Ising model on the honeycomb lattice, with J₁, J₂, J₃, J₄, J₅ and J₇

The infinite honeycomb lattice consists of the integer points (x, y) with x − y not divisible by 3, with metric R² = x² + xy + y². Each site has a spin σ = ±1, and H = Σ J σᵢσⱼ, counting each pair once, with couplings labelled by symmetry class.

class | R² | example | pairs per site
1 | 1 | (1,0) to (0,1) | 3/2
2 | 3 | (2,0) to (0,1) | 3
3 | 4 | (−1,0) to (1,0) | 3/2
4 | 7 | (−2,0) to (0,1) | 3
5 | 9 | (−2,0) to (1,0) | 3
7 | 13 | (4,0) to (0,1) | 3

Bound the ground-state energy per site, E₀, for (J₁, J₂, J₃, J₄, J₅, J₇) = (20, 5, −17, −9, 16, −15), (−12, 3, 8, 4, 2, 3), (12, 6, −4, −3, −3, −1) and (−10, 3, −3, 1, −1, 1).

With spatial averages C = ⟨σᵢσⱼ⟩, the energy per site is E = (3/2)J₁C₁ + 3J₂C₂ + (3/2)J₃C₃ + 3J₄C₄ + 3J₅C₅ + 3J₇C₇. An inequality that holds in every state of a small cluster can be averaged over all the cluster's symmetry images. That makes it a linear constraint on these moments in any configuration, periodic or not. Below, a, b, c, … are the values on a cluster's sites, in order, and brackets give the classes of their pairs. Each step adds a constraint that the last optimum violates, and minimizes E again. The steps were picked from a wider search, with the final certificate known.

For (20, 5, −17, −9, 16, −15), E = 30C₁ + 15C₂ − (51/2)C₃ − 27C₄ + 48C₅ − 45C₇. Term by term, E ≥ −381/2 at the moments (C₁, C₂, C₃, C₄, C₅, C₇) = (−1, −1, 1, 1, −1, 1).
On the triangle a (1,0), b (3,1), c (0,4) [ab in class 4; bc in 5; ac in 7], ⟨(b+c−a)²⟩ = 3 − 2C₄ + 2C₅ − 2C₇ ≥ 1, as the sum is odd, so L₁ = 1 − C₄ + C₅ − C₇ ≥ 0. It was −2 at the last optimum; now linear programming gives E ≥ −273/2 at (−1, −1, 1, −1, −1, 1).
On the triangle a (−1,0), b (1,0), c (2,1) [bc in 2; ab in 3; ac in 7], (b+c−a)² ≥ 1 gives L₂ = 1 + C₂ − C₃ − C₇ ≥ 0. It was −2; now E ≥ −213/2 at (−1, 1, 1, −1, −1, 1).
On (0,1), (3,1), (0,4) [all pairs in class 5], (a+b+c)² ≥ 1 gives L₃ = 1 + 3C₅ ≥ 0. It was −2; now E ≥ −185/2 at (−1, 1, 1, −1/3, −1/3, 1).
On (−1,0), (1,0), (0,1) [bc in 1; ac in 2; ab in 3], (b+c−a)² ≥ 1 gives L₄ = 1 + C₁ − C₂ − C₃ ≥ 0. It was −2; now E ≥ −85 at (−1, −2/3, 2/3, 1, −1/3, −1/3).
On (1,0), (2,0), (0,1) [ab, ac in 1; bc in 2], (a+b+c)² ≥ 1 gives L₅ = 1 + 2C₁ + C₂ ≥ 0. It was −5/3; now E ≥ −721/10 at (−3/5, 1/5, 1/5, −1/3, −1/3, 1).
On (1,−1), (4,0), (0,1) [ac in 2; ab, bc in 7], (a−b+c)² ≥ 1 gives L₆ = 1 + C₂ − 2C₇ ≥ 0. It was −4/5; now E ≥ −283/4 at (−1/2, 0, 1/2, 1/6, −1/3, 1/2).
On a (−1,0), b (1,0), c (−3,1), d (0,1), e (0,2) [bd, de in 1; ac, ad, be in 2; ab in 3; ae in 4; cd in 5; bc, ce in 7], ⟨(b+d+e−a−c)²⟩ = 5 + 4C₁ + 2C₂ − 2C₃ − 2C₄ − 2C₅ − 4C₇ ≥ 1, so L₇ = 2 + 2C₁ + C₂ − C₃ − C₄ − C₅ − 2C₇ ≥ 0. It was −1/3; now E ≥ −137/2 at (−1/3, −1/3, 1, 1, −1/3, −1/3).
On (−1,0), (2,0), (0,2) [bc in 3; ac in 4; ab in 5], (a+b−c)² ≥ 1 gives L₈ = 1 − C₃ − C₄ + C₅ ≥ 0. It was −4/3; now E ≥ −133/2 at (−1/3, 1/9, 5/9, 1/9, −1/3, 5/9).
The certificate is E + 133/2 = (51/4)L₁ + (27/4)L₂ + (31/2)L₃ + (9/2)L₄ + (51/4)L₇ + (3/2)L₈, in which no term is negative. From above, a search of periodic cells suggests σ = −1 only at (0,−1), (5,0), (0,1), (2,1), (1,3), (1,5), with periods (3,3), (−3,6) (18-site 3×3 cell). Per cell 18 of 27, 24 of 54, 6 of 27, 24 of 54, 36 of 54 and 12 of 54 pairs are antiparallel, which matches the optimum, so E₀ = −133/2.
Relative to the ordering energy (a uniformly random configuration’s energy minus this one’s), 133/2, the gap went 186%, 105%, 60%, 39%, 28%, 8.4%, 6.4%, 3.0%, 0, and dropping one constraint reopens it to 12% (L₁), 27% (L₃), 9.0% (L₄), 6.4% (L₇) or 3.0% (L₈). Dropping just L₂ costs nothing. For general couplings the multipliers are (J₃ − 3J₁ − 8J₂ − 2J₄ − 10J₇)/4 on L₁, (6J₄ − 3J₁ − 3J₃ − 6J₇)/4 on L₂, (3J₁ + 4J₂ + J₃ + 4J₄ + 6J₅ + 2J₇)/6 on L₃, (2J₄ − 4J₂ − J₃ − 2J₇)/2 on L₄, (3J₁ + 4J₂ + J₃ − 2J₄ + 2J₇)/4 on L₇ and (2J₂ − J₃ − 4J₄ + 4J₇)/2 on L₈. Varying J₅ alone, the proof holds for J₅ ≥ 1/2. Below 1/2 the structure is beaten by σ = +1 everywhere, with moments (1, 1, 1, 1, 1, 1).

For (−12, 3, 8, 4, 2, 3), E = −18C₁ + 9C₂ + 12C₃ + 12C₄ + 6C₅ + 9C₇. With L₁ to L₈, E ≥ −62 at (1, −1, −1, −1, −1/3, −1).
On the sites of L₅, (b+c−a)² ≥ 1 gives L₉ = 1 − 2C₁ + C₂ ≥ 0. It was −2; now E ≥ −44 at (1, 1, −1, −1, −1/3, −1).
On the sites of L₁, (a+b+c)² ≥ 1 gives L₁₀ = 1 + C₄ + C₅ + C₇ ≥ 0. It was −4/3; now E ≥ −36 at (1, 1, −1, −1, 1, −1).
On (−1,0), (1,0), (2,0) [bc in 1; ab in 3; ac in 5], (a+b−c)² ≥ 1 gives L₁₁ = 1 − C₁ + C₃ − C₅ ≥ 0. It was −2; now E ≥ −33 at (0, −1, −1, −1, 0, 0).
On the sites of L₈, (a+b+c)² ≥ 1 gives L₁₂ = 1 + C₃ + C₄ + C₅ ≥ 0. It was −1; now E ≥ −30 at (0, −1, −1, 0, 0, −1).
On the sites of L₆, (a+b+c)² ≥ 1 gives L₁₃ = 1 + C₂ + 2C₇ ≥ 0. It was −2; now E ≥ −26 at (1/3, −1/3, −1/3, −1, 1/3, −1/3).
On (1,0), (3,1), (0,2) [ac in 2; ab, bc in 4], (a+b+c)² ≥ 1 gives L₁₄ = 1 + C₂ + 2C₄ ≥ 0. It was −4/3; now E ≥ −51/2 at (1/2, 0, −1/2, −1/2, 0, −1/2).
On a (1,−1), b (1,0), c (2,0), d (−1,1), e (0,2) [ab, bc in 1; ac, bd, be, de in 2; ad, ce in 3; ae, cd in 4], ⟨(a−b+c+d+e)²⟩ = 5 − 4C₁ + 4C₃ + 4C₄ ≥ 1, so L₁₅ = 1 − C₁ + C₃ + C₄ ≥ 0. It was −1/2; now E ≥ −22 at (1/3, −1/3, −1, 1/3, −1/3, −1/3).
On a (1,−1), b (1,0), c (2,0), d (4,0), e (0,1) [ab, bc, be in 1; ac, ae, ce in 2; cd in 3; bd in 5; ad, de in 7], ⟨(a−b+c+d+e)²⟩ = 5 − 6C₁ + 6C₂ + 2C₃ − 2C₅ + 4C₇ ≥ 1, so L₁₆ = 2 − 3C₁ + 3C₂ + C₃ − C₅ + 2C₇ ≥ 0. It was −4/3; now E ≥ −20 at (1, 1, −1/3, 1/3, −1/3, −1).
The certificate is E + 20 = 2L₃ + 3L₁₀ + 9L₁₅ + 3L₁₆. Take σ = −1 only at (0,−1), (1,−1), (−1,0), (1,0), (−1,1), (0,1), (5,1), (0,2), (1,3), with periods (3,3), (−3,6) (18-site 3×3 cell). Per cell 9 of 27, 24 of 54, 21 of 27, 30 of 54, 36 of 54 and 42 of 54 pairs are antiparallel, and the moments are (1/3, 1/9, −5/9, −1/9, −1/3, −5/9), so E₀ = −20.
Relative to the ordering energy, 20, the gap went 210%, 120%, 80%, 65%, 50%, 30%, 28%, 10%, 0, and dropping one constraint reopens it to 20% (L₃), 6.7% (L₁₀), 20% (L₁₅) or 10% (L₁₆). The simpler choice of σ = +1 only where 4x − y ≡ 1, 2, 5, 10, 14 mod 18 (12-site cell) has moments (4/9, 0, −2/9, −2/9, −1/3, −2/9), so the certificate's nonzero terms are L₁₀ = 2/9, L₁₅ = 1/9 and L₁₆ = 1/3, and it lies 3·(2/9) + 9·(1/9) + 3·(1/3) = 8/3 above the lower bound.

For (12, 6, −4, −3, −3, −1), E = 18C₁ + 18C₂ − 6C₃ − 9C₄ − 9C₅ − 3C₇. With L₁ to L₁₆, E ≥ −27 at (−1/3, −1/3, −1/3, 1, 1, −1/3).
On (−2,0), (1,0), (0,1) [bc in 1; ac in 4; ab in 5], (b+c−a)² ≥ 1 gives L₁₇ = 1 + C₁ − C₄ − C₅ ≥ 0. It was −4/3; now E ≥ −77/3 at (−1/9, −7/9, 1/3, 7/9, 1/9, −1/9).
On (2,0), (0,1), (1,2) [all pairs in class 2], (a+b+c)² ≥ 1 gives L₁₈ = 1 + 3C₂ ≥ 0. It was −4/3; now E ≥ −23 at (−1/3, −1/3, 1, 1/3, 1/3, −1/3).
On (−1,0), (1,0), (0,2) [bc in 2; ab in 3; ac in 4], (b+c−a)² ≥ 1 gives L₁₉ = 1 + C₂ − C₃ − C₄ ≥ 0. It was −2/3, but (−1/3, −1/3, 1, −1/3, 1, −1/3) still reaches −23.
On the sites of L₁₁, (b+c−a)² ≥ 1 gives L₂₀ = 1 + C₁ − C₃ − C₅ ≥ 0. It was −4/3; now E ≥ −20 at (−1/3, −1/3, 1/3, 1/3, 1/3, 0).
On a (−1,0), b (1,0), c (2,1), d (−2,2), e (0,2) [ad, bc, be, ce in 2; ab, de in 3; ae, bd in 4; ac, cd in 7], ⟨(b+c+e−a−d)²⟩ = 5 + 8C₂ − 4C₃ − 4C₄ − 4C₇ ≥ 1, so L₂₁ = 1 + 2C₂ − C₃ − C₄ − C₇ ≥ 0. It was −1/3; now E ≥ −19 at (−1/3, −1/3, 1/3, 1/3, 1/3, −1/3).
The certificate is E + 19 = (9/2)L₅ + 6L₁₇ + (5/2)L₁₈ + 3L₂₀ + 3L₂₁. Take σ = −1 only where 4x − y ≡ 1, 2, 4, 11 mod 12 (8-site cell). Per cell 8 of 12, 16 of 24, 4 of 12, 8 of 24, 8 of 24 and 16 of 24 pairs are antiparallel, which matches the optimum, so E₀ = −19.
Relative to the ordering energy, 19, the gap went 42%, 35%, 21%, 21%, 5.3%, 0, and dropping one constraint reopens it to 32% (L₅), 42% (L₁₇), 11% (L₁₈), 21% (L₂₀) or 5.3% (L₂₁). For general couplings the multipliers are (3J₁ + 6J₅)/4 on L₅, (6J₅ + 12J₇ − 3J₃ − 6J₄)/8 on L₁₃, (3J₃ − 6J₄ − 6J₅)/4 on L₁₇, (8J₂ + 5J₃ + 10J₄ − 2J₁ − 14J₅ − 4J₇)/8 on L₁₈, (6J₄ − 3J₃ − 6J₅)/4 on L₂₀ and (6J₅ − 3J₃ − 6J₄)/4 on L₂₁. Varying J₇ alone, the proof holds for −1 ≤ J₇ ≤ 4.

For (−10, 3, −3, 1, −1, 1), E = −15C₁ + 9C₂ − (9/2)C₃ + 3C₄ − 3C₅ + 3C₇. With L₁ to L₂₁, E ≥ −39/2 at (1, 1, 1, −1, 1, −1).
On (1,0), (4,0), (0,1) [ac in 1; ab in 5; bc in 7], (b+c−a)² ≥ 1 gives L₂₂ = 1 − C₁ − C₅ + C₇ ≥ 0. It was −2; now E ≥ −31/2 at (1/3, −1/3, 1, −1/3, 1/3, −1/3).
On the sites of L₄, (a−b+c)² ≥ 1 gives L₂₃ = 1 − C₁ + C₂ − C₃ ≥ 0. It was −2/3; now E ≥ −27/2 at (1, 1, 1, −1, 1, 1).
On the sites of L₁₇, (a−b+c)² ≥ 1 gives L₂₄ = 1 − C₁ + C₄ − C₅ ≥ 0. It was −2; now E ≥ −51/4 at (1/2, 0, 1/2, −1/2, 0, −1/2).
On a (1,0), b (2,0), c (0,1), d (2,1), e (0,2) [ab, ac, bd, ce in 1; ad, ae, bc, de in 2; be, cd in 3], ⟨(a−b−c+d+e)²⟩ = 5 − 8C₁ + 8C₂ − 4C₃ ≥ 1, so L₂₅ = 1 − 2C₁ + 2C₂ − C₃ ≥ 0. It was −1/2; now E ≥ −23/2 at (1, 1, 1, −1/3, −1/3, −1/3).
On (0,−1), (1,0), (2,0) [bc in 1; ab in 2; ac in 4], (a−b+c)² ≥ 1 gives L₂₆ = 1 − C₁ − C₂ + C₄ ≥ 0. It was −4/3; now E ≥ −145/14 at (3/7, 1/21, 5/21, −11/21, 1/21, −11/21).
On (2,−2), (−2,0), (0,2) [all pairs in a further class 6, with R² = 12], (a+b+c)² ≥ 1 gives 1 + 3C₆ ≥ 0. On a (−2,0), b (1,0), c (−3,1), d (0,1), e (0,2) [ac, bd, de in 1; be in 2; ad in 4; ab, cd in 5; ae in 6; bc, ce in 7], ⟨(b+c+e−a−d)²⟩ = 5 − 6C₁ + 2C₂ + 2C₄ − 4C₅ + 4C₇ − 2C₆ ≥ 1, so 2 − 3C₁ + C₂ + C₄ − 2C₅ + 2C₇ − C₆ ≥ 0. Adding these two with weights 1 and 3 cancels C₆ and leaves L₂₇ = 7 − 9C₁ + 3C₂ + 3C₄ − 6C₅ + 6C₇ ≥ 0. It was −12/7; now E ≥ −19/2 at (2/3, 1/3, 1/3, 0, 1/3, 0).
The certificate is E + 19/2 = (9/2)L₂₅ + (3/2)L₂₆ + (1/2)L₂₇. Take σ = −1 only where x + y ≡ 0, 1, 2, 3 mod 8 (16-site cell). Per cell 4 of 24, 16 of 48, 8 of 24, 24 of 48, 24 of 48 and 32 of 48 pairs are antiparallel, and the moments are (2/3, 1/3, 1/3, 0, 0, −1/3), so E₀ = −19/2.
Relative to the ordering energy, 19/2, the gap went 105%, 63%, 42%, 34%, 21%, 9.0%, 0, and dropping one constraint reopens it to 24% (L₂₅), 21% (L₂₆) or 9.0% (L₂₇). The simpler choice of σ = −1 only where y ≡ 0, 1, 2 mod 7 (14-site cell) has moments (13/21, 5/21, 5/21, −1/7, −1/7, −1/3), so the certificate's nonzero term is L₂₇ = 4/7, and it lies (1/2)·(4/7) = 2/7 above the lower bound.

The searches whose results were kept took 1 s.